Where are the electrons of Xe²¹⁺?

Xe²¹⁺ (arsenic-like xenon) has 33 electrons and a fixed nucleus, with H = Σᵢ(−½∇ᵢ² − 54/rᵢ) + W (continuum, nonrelativistic, atomic units), where W sums 1/rᵢⱼ over 528 pairs. Let n count the electrons within R of the nucleus. Bound ⟨n⟩ in an exact ground state, of energy E, for R = 0.038, 0.14, 0.5 and 0.85 bohr.

Bounds are rounded outwards (lower ones down, upper ones up). The gap and percentages come from the printed numbers.

The Hartree–Fock determinant [Ar] 3d¹⁰ 4s² 4p³ ⁴S° gives E ≤ −7041. So for any number t, a lower bound L on H + tn gives, in the ground state, t⟨n⟩ ≥ L − E ≥ L + 7041. Smearing the 33 electrons to Gaussians of width s lowers their repulsion, and their difference from a screening charge (charges q shaped like exp(−r²/a²)) has a positive Coulomb energy. Dropping that square gives Onsager's inequality W ≥ Σᵢu(rᵢ) − D, with u(r) = maxₛ[Σq erf(r/√(a² + s²))/r − 1/(√(2π)s)] and D = ΣΣqq′/√(π(a² + a′²)). That leaves independent electrons, whose lowest levels we add up. At t = 0, (q, a) = (1.7, 0.027), (5.9, 0.079), (16.7, 0.22), (8.6, 0.52) gives D ≤ 1964.24 (the unrounded sum of self-energies near 42.7, 176, 506, 56.7 and cross terms near 136, 145, 31.7, 476, 109, 287). At a few radii, with one term for each Gaussian and the smeared electron's self-energy last, adding the terms as rounded:

r | best s | u(r) | screened charge 54 − ru
0.02 | 0.020 | 51 + 80 + 85 + 19 − 20 = 215 | 49.7
0.05 | 0.029 | 31.5 + 70.7 + 83.5 + 18.6 − 13.8 = 190.5 | 44.5
0.1 | 0.045 | 16.9 + 51.9 + 78.7 + 18.4 − 8.9 = 157.0 | 38.3
0.2 | 0.075 | 8.5 + 29.2 + 64.8 + 17.6 − 5.3 = 114.8 | 31.0
0.5 | 0.18 | 3.40 + 11.80 + 32.97 + 13.78 − 2.22 = 59.73 | 24.1
1 | 0.41 | 1.70 + 5.90 + 16.66 + 8.32 − 0.97 = 31.61 | 22.4
2 | 0.90 | 0.85 + 2.94 + 8.33 + 4.27 − 0.44 = 15.95 | 22.1

Lower bounds on the filled levels of −½∇² − 54/r + u are 1s² −1249.95, 2s² −212.28, 2p⁶ −202.34, 3s² −61.75, 3p⁶ −57.40, 3d¹⁰ −49.15, 4s² −26.52, 4p³ −24.78, so E ≥ −5225.28 − 1964.24 ≥ −7190. That gap, 149 or 2.1% of the upper bound's size, gets divided by t, so t can't be small, while a large t distorts the atom.

The term tn is a barrier of radius R for t > 0, which bounds the count from below, and a well for t < 0, which bounds it from above. The screening is refitted each time. The table has the best t tried from a round series, and, if that gives information, a smaller and a larger one.

R | t | L | count
0.038 | 300 | −6621 | ≥ 1.4
0.038 | 700 | −5955 | ≥ 1.5
0.038 | 1500 | −5044 | ≥ 1.3
0.038 | −200 | −7604 | ≤ 2.9
0.038 | −500 | −8285 | ≤ 2.5
0.038 | −1000 | −9642 | ≤ 2.7
0.14 | 70 | −6528 | ≥ 7.3
0.14 | 150 | −5872 | ≥ 7.7
0.14 | 300 | −5065 | ≥ 6.5
0.14 | −50 | −7713 | ≤ 13.5
0.14 | −100 | −8289 | ≤ 12.5
0.14 | −200 | −9651 | ≤ 13.1
0.5 | 20 | −6639 | ≥ 20.1
0.5 | 50 | −5929 | ≥ 22.2
0.5 | 100 | −5261 | ≥ 17.8
0.5 | −70 | −9350 | ≤ 32.99
0.5 | −150 | −11962 | ≤ 32.9
0.5 | −300 | −16891 | ≤ 32.9
0.85 | 20 | −6579 | ≥ 23.1
0.85 | 50 | −5760 | ≥ 25.6
0.85 | 100 | −4983 | ≥ 20.5
0.85 | −700 | −30266 | ≤ 33.2 (no information)

For the barrier of height 700 and radius 0.038, (q, a) = (1.4, 0.032), (6.2, 0.089), (17, 0.23), (8.2, 0.55) gives D ≤ 1838.58 and, per electron, the lower bounds 1s² −784.70, 2p⁶ −187.03, 2s² −176.96, 3s² −55.39, 3p⁶ −54.50, 3d¹⁰ −51.06, 4s² −24.79, 4p³ −24.03, so H + tn ≥ −4115.55 − 1838.58 ≥ −5955. Hence ⟨n⟩ ≥ (−5955 + 7041)/700 ≥ 1.5.

For the well of depth 500 and radius 0.038, (q, a) = (2, 0.026), (5.9, 0.072), (16.9, 0.22), (8.2, 0.51) gives D ≤ 2080.68 and, per electron, the lower bounds 1s² −1637.33, 2p⁶ −227.70, 2s² −227.25, 3s² −64.03, 3p⁶ −62.03, 3d¹⁰ −47.59, 4s² −27.05, 4p³ −25.96, so H + tn ≥ −6203.48 − 2080.68 ≥ −8285. Hence ⟨n⟩ ≤ (−8285 + 7041)/(−500) ≤ 2.5.

Taking the best rows, and that the count lies between 0 and 33:

R | subshells with ⟨r⟩ < R | determinant's count | certified count | enclosed charge 54 − ⟨n⟩
0.038 | 1s | 2.0 | 1.5 to 2.5 | 51.5 to 52.5
0.14 | 1s 2s 2p | 9.8 | 7.7 to 12.5 | 41.5 to 46.3
0.5 | 1s 2s 2p 3s 3p 3d | 27.9 | 22.2 to 32.9 | 21.1 to 31.8
0.85 | 1s 2s 2p 3s 3p 3d 4s 4p | 32.0 | 25.6 to 33.0 | 21.0 to 28.4

The intervals span 50%, 49%, 38% and 23% of the determinant's counts. On average at most 7.4 electrons lie beyond 0.85 bohr.